Anticommuting sets for the transverse-field Ising model on an infinite sawtooth chain

Each site has a spin ½ with Pauli matrices X, Y, Z, and a string is a product of these. H is the sum of h over all shifts of the site numbers by multiples of 2. Enclose the ground-state energy per cell, e₀, for
  (a) h = Z₁Z₂ + 3Z₁Z₃ + Z₂Z₃ − 5X₁ − X₂
  (b) h = Z₁Z₂ + Z₁Z₃ + Z₂Z₃ − 4X₁ − 4X₂
  (c) h = 3Z₁Z₂ + 2Z₁Z₃ + Z₂Z₃ − 3X₁ − 3X₂

Bounds are rounded outwards (lower ones down, upper ones up). Percentages come from the rounded numbers as printed.

(a) Giving each term its own lowest eigenvalue, e₀ ≥ −11. After averaging the state over shifts, a string and its shifts have the same mean. These terms anticommute:
  Z₁Z₂ with X₁, X₂
  Z₁Z₃ with X₁, X₃
  Z₂Z₃ with X₂, X₃
A sum Σ aP of mutually anticommuting strings squares to Σ a², so it is at least −√(Σ a²). Splitting the terms into such groups,
  −5X₁ + 3Z₁Z₃ ≥ −√(25 + 9) = −√34
  −X₂ + Z₁Z₂ ≥ −√(1 + 1) = −√2
  Z₂Z₃ ≥ −1
and e₀ ≥ −1 − √2 − √34 ≥ −8.2452.

Putting a = ⟨P⟩ gives Σ⟨P⟩² ≤ 1 on any such set. These inequalities can be added with weights, even where the sets overlap. The weighted sets
  1 × {Z₁Z₂, X₁}
  3 × {Z₁Z₃, X₁}
  1 × {Z₂Z₃, X₂}
add up to ⟨Z₁Z₂⟩² + 3⟨Z₁Z₃⟩² + ⟨Z₂Z₃⟩² + 4⟨X₁⟩² + ⟨X₂⟩² ≤ 5. By Cauchy–Schwarz, with each squared coupling divided by its coefficient in that sum,
  ⟨h⟩² ≤ 5·(1 + 9/3 + 1 + 25/4 + 1) = 245/4,
so e₀ ≥ −7√5/2 ≥ −7.8263.

For an upper bound, start from the state with X₁ = X₂ = X₃ = X₄ = 1, repeated every four sites. With c = cos θ and s = sin θ, U = exp(iθG/2) has U†PU = cP + i·sPG if P anticommutes with G. Apply U, with all its repeats, in turn for
  G = Y₁Z₃, c₁ = 24/25, s₁ = −7/25
  G = Z₃Y₅, c₂ = 24/25, s₂ = −7/25
Only products of the fixed strings have nonzero means in the starting state, so ⟨Z₁Z₂⟩ = ⟨Z₂Z₃⟩ = ⟨Z₃Z₄⟩ = ⟨Z₄Z₅⟩ = 0, ⟨Z₁Z₃⟩ = s₁c₂ = −168/625, ⟨X₁⟩ = ⟨X₃⟩ = c₁c₂ = 576/625, ⟨X₂⟩ = ⟨X₄⟩ = 1, ⟨Z₃Z₅⟩ = c₁s₂ = −168/625. The terms of h and of its shift by 2 give e₀ ≤ [3·(−168/625) − 5·(576/625) − 1 + 3·(−168/625) − 5·(576/625) − 1]/2 = −6.4144.

Hence −7.8263 ≤ e₀ ≤ −6.4144, a gap of 22% of the trial energy's depth below the spectrum's mean (at 0). A ring of 12 sites gives −6.561 (uncertified).

(b) Term by term, e₀ ≥ −11. Grouping the terms,
  −4X₁ + Z₁Z₂ ≥ −√(16 + 1) = −√17
  −4X₂ + Z₂Z₃ ≥ −√(16 + 1) = −√17
  Z₁Z₃ ≥ −1
and e₀ ≥ −1 − 2√17 ≥ −9.2463.

The weighted sets
  1 × {Z₁Z₂, X₁}
  1 × {Z₁Z₂, X₂}
  2 × {Z₁Z₃, X₁}
  2 × {Z₂Z₃, X₂}
add up to 2⟨Z₁Z₂⟩² + 2⟨Z₁Z₃⟩² + 2⟨Z₂Z₃⟩² + 3⟨X₁⟩² + 3⟨X₂⟩² ≤ 6. By Cauchy–Schwarz,
  ⟨h⟩² ≤ 6·(1/2 + 1/2 + 1/2 + 16/3 + 16/3) = 73,
so e₀ ≥ −√73 ≥ −8.5441.

For an upper bound, take the state (unnormalized, with Z = 1 on ↑), repeated every two sites:
  6|↑↑⟩ + 7|↑↓⟩ + 7|↓↑⟩ + 6|↓↓⟩ on sites 2 and 3, with ⟨X₂⟩ = ⟨X₃⟩ = 84/85, ⟨Z₂⟩ = ⟨Z₃⟩ = 0, ⟨Z₂Z₃⟩ = −13/85
A term's mean is the product of its parts' means in the blocks. This gives ⟨h⟩ = −13/85 − 4·(84/85) − 4·(84/85) = −137/17 ≤ −8.0588.

Hence −8.5441 ≤ e₀ ≤ −8.0588, a gap of 6.0% of the trial energy's depth below the spectrum's mean (at 0). A ring of 12 sites gives −8.166.

(c) Term by term, e₀ ≥ −12. Grouping the terms,
  −3X₁ + 2Z₁Z₃ ≥ −√(9 + 4) = −√13
  −3X₂ + 3Z₁Z₂ ≥ −√(9 + 9) = −3√2
  Z₂Z₃ ≥ −1
and e₀ ≥ −1 − 3√2 − √13 ≥ −8.8482.

The weighted sets
  1 × {Z₁Z₂, X₁}
  2 × {Z₁Z₂, X₂}
  2 × {Z₁Z₃, X₁}
  1 × {Z₂Z₃, X₂}
add up to 3⟨Z₁Z₂⟩² + 2⟨Z₁Z₃⟩² + ⟨Z₂Z₃⟩² + 3⟨X₁⟩² + 3⟨X₂⟩² ≤ 6. By Cauchy–Schwarz,
  ⟨h⟩² ≤ 6·(9/3 + 4/2 + 1 + 9/3 + 9/3) = 72,
so e₀ ≥ −6√2 ≥ −8.4853.

For an upper bound, start from the state with X₁ = X₂ = X₃ = X₄ = 1, repeated every four sites. Apply U, with all its repeats, in turn for
  G = Y₃Z₄, c₁ = 15/17, s₁ = −8/17
  G = Z₁Y₂, c₂ = 15/17, s₂ = −8/17
  G = Y₁Z₃, c₃ = 24/25, s₃ = −7/25
Then ⟨Z₁Z₂⟩ = s₂c₃ = −192/425, ⟨Z₁Z₃⟩ = c₂s₃ = −21/85, ⟨Z₂Z₃⟩ = ⟨Z₃Z₅⟩ = ⟨Z₄Z₅⟩ = 0, ⟨X₁⟩ = c₂c₃ = 72/85, ⟨X₂⟩ = c₂ = 15/17, ⟨Z₃Z₄⟩ = s₁ = −8/17, ⟨X₃⟩ = c₁c₃ = 72/85, ⟨X₄⟩ = c₁ = 15/17. The terms of h and of its shift by 2 give e₀ ≤ [3·(−192/425) + 2·(−21/85) − 3·(72/85) − 3·(15/17) + 3·(−8/17) − 3·(72/85) − 3·(15/17)]/2 = −2898/425 ≤ −6.8188.

Hence −8.4853 ≤ e₀ ≤ −6.8188, a gap of 24% of the trial energy's depth below the spectrum's mean (at 0). A ring of 12 sites gives −6.970.